The third electron miniband of a nonpolar ZnO/MgZnO superlattice with eight layers in 17 nm

At zero in-plane momentum, an electron's envelope u(z) has H = −(d/dz) p (d/dz) + V, with p = (38.1/m) meV nm² for a relative mass m. These model layers repeat without end:

layer | material | d (nm) | V (meV) | m
1 | Mg0.3Zn0.7O | 1 | 420 | 0.3
2 | ZnO | 2.5 | 0 | 0.24
3 | Mg0.3Zn0.7O | 0.8 | 420 | 0.3
4 | ZnO | 3.5 | 0 | 0.24
5 | Mg0.3Zn0.7O | 1 | 420 | 0.3
6 | ZnO | 3.5 | 0 | 0.24
7 | Mg0.3Zn0.7O | 1.2 | 420 | 0.3
8 | ZnO | 3.5 | 0 | 0.24

Enclose miniband 3 for all Bloch vectors, in meV.

All bounds are rounded outwards (lower ones down, upper ones up). Widths, gaps and percentages come from the printed bounds.

A free (Neumann) cut lets u jump, so it can only lower the levels. A hard (Dirichlet) one forces u = 0, and can only raise them. Neither leaves any dependence on the Bloch vector. Cutting all eight interfaces leaves boxes with levels V + p(jπ/d)², from j = 0 if free and j = 1 if hard. Here p ≈ 127, 159, 127, 159, 127, 159, 127, 159 and pπ²/d² ≈ 1253, 251, 1958, 128, 1253, 128, 870, 128. Rounded outwards, the free levels start 0, 0, 0, 0 and the hard ones 128, 128, 128, 251.

Cutting through the middles of layers 1, 3, 5 and 7 leaves four wells.

between layers | lowest free levels ≥ | lowest hard levels ≤
1 and 3 | 76.6 | 134.2
3 and 5 | 51.1, 209.0 | 80.3, 322.2
5 and 7 | 55.2, 217.4 | 76.0, 304.9
7 and 1 | 55.2, 217.4 | 76.0, 304.9

Sorted, these put miniband 3 in [55.2, 80.3] and miniband 4 above 76.6, which doesn't separate them.

Each level is certified by a count. A layer's solution with end values u and w gives ⟨H − E⟩ = a(u² + w²) − 2buw, where q = √(|E − V|/p), a = pq cot qd and b = pq/sin qd (hyperbolic if E < V). Adding these forms gives an exact Schur complement, a cyclic matrix in which neighbouring interfaces couple by −b (the last by +b if u is antiperiodic). So the levels below E number Σ ⌊qd/π⌋, over layers with E > V, plus that matrix's negative pivots (Wittrick–Williams).

By Floquet theory the bottom of miniband 3 is the third periodic level. At E = 69.5, with p and q unrounded in the later columns:

layer | E − V | q | qd | a | b
1 | −350.5 | 1.6613 | 1.661 | 226.77 | 83.13
2 | 69.5 | 0.6617 | 1.654 | −8.78 | 105.40
3 | −350.5 | 1.6613 | 1.329 | 242.78 | 120.13
4 | 69.5 | 0.6617 | 2.316 | −96.88 | 142.89
5 | −350.5 | 1.6613 | 1.661 | 226.77 | 83.13
6 | 69.5 | 0.6617 | 2.316 | −96.88 | 142.89
7 | −350.5 | 1.6613 | 1.994 | 218.96 | 58.56
8 | 69.5 | 0.6617 | 2.316 | −96.88 | 142.89

From the interface before layer 1, the diagonal is 129.89, 217.99, 234.00, 145.90, 129.89, 129.89, 122.08, 122.08 and the corner entry −142.89. These rounded entries have pivots 130, 165, 167, 59.3, −215, 162, −3.9, 48.5, of the same signs as the exact ones, so the count is 0 + 2 = 2 and the bottom is above 69.5.

The top of miniband 3 is the third antiperiodic level. At E = 72.1:

layer | E − V | q | qd | a | b
1 | −347.9 | 1.6551 | 1.655 | 226.13 | 83.37
2 | 72.1 | 0.6739 | 1.685 | −12.25 | 107.68
3 | −347.9 | 1.6551 | 1.324 | 242.22 | 120.36
4 | 72.1 | 0.6739 | 2.359 | −107.53 | 151.69
5 | −347.9 | 1.6551 | 1.655 | 226.13 | 83.37
6 | 72.1 | 0.6739 | 2.359 | −107.53 | 151.69
7 | −347.9 | 1.6551 | 1.986 | 218.27 | 58.80
8 | 72.1 | 0.6739 | 2.359 | −107.53 | 151.69

From the interface before layer 1, the diagonal is 118.60, 213.88, 229.97, 134.69, 118.60, 118.60, 110.74, 110.74 and the corner entry 151.69. These rounded entries have pivots 119, 155, 155, 41.4, −437, 135, −60.3, −3.0, of the same signs as the exact ones, so the count is 0 + 3 = 3 and the top is below 72.1.

Bisecting on the same count gives the levels for each choice of cut:

cut at | bottom ≥ | top ≤ | excess over the last row's width | time
every interface | 0 | 128 | 5041% | –
every barrier | 55.2 | 80.3 | 908% | 0.6 s
middle of layer 1 only | 69.56 | 74.32 | 91% | 93 ms on average
middle of layer 2 only | 69.50 | 72.23 | 9.6% | –
middle of layer 3 only | 69.41 | 77.08 | 208% | –
middle of layer 4 only | 64.3 | 100.2 | 1342% | –
middle of layer 5 only | 65.88 | 73.25 | 196% | –
middle of layer 6 only | 69.4 | 105.1 | 1334% | –
middle of layer 7 only | 66.71 | 72.69 | 140% | –
middle of layer 8 only | 64.3 | 102.7 | 1442% | –
no cut | 69.58 | 72.07 | – | 0.1 s

The free cut in layer 5 loses about 3.7 at the bottom. Adding γu² just after it and subtracting γu² just before it changes nothing in the uncut crystal, but makes the bound 68.78 at γ = 260, 69.58 at γ = 530 and 68.63 at γ = 1100 meV nm. These γ are chosen from the uncut crystal's edge state, as about half, once and twice its p(du/dz)/u ≈ 529 there.

With no cut, the bottom is also at most 69.59 and the top at least 72.06, so the width lies in [2.47, 2.49]. Miniband 2 ends in [64.37, 64.38], so the gap below lies in [5.20, 5.22]. Miniband 4 starts in [105.08, 105.09], so the gap above lies in [33.01, 33.03].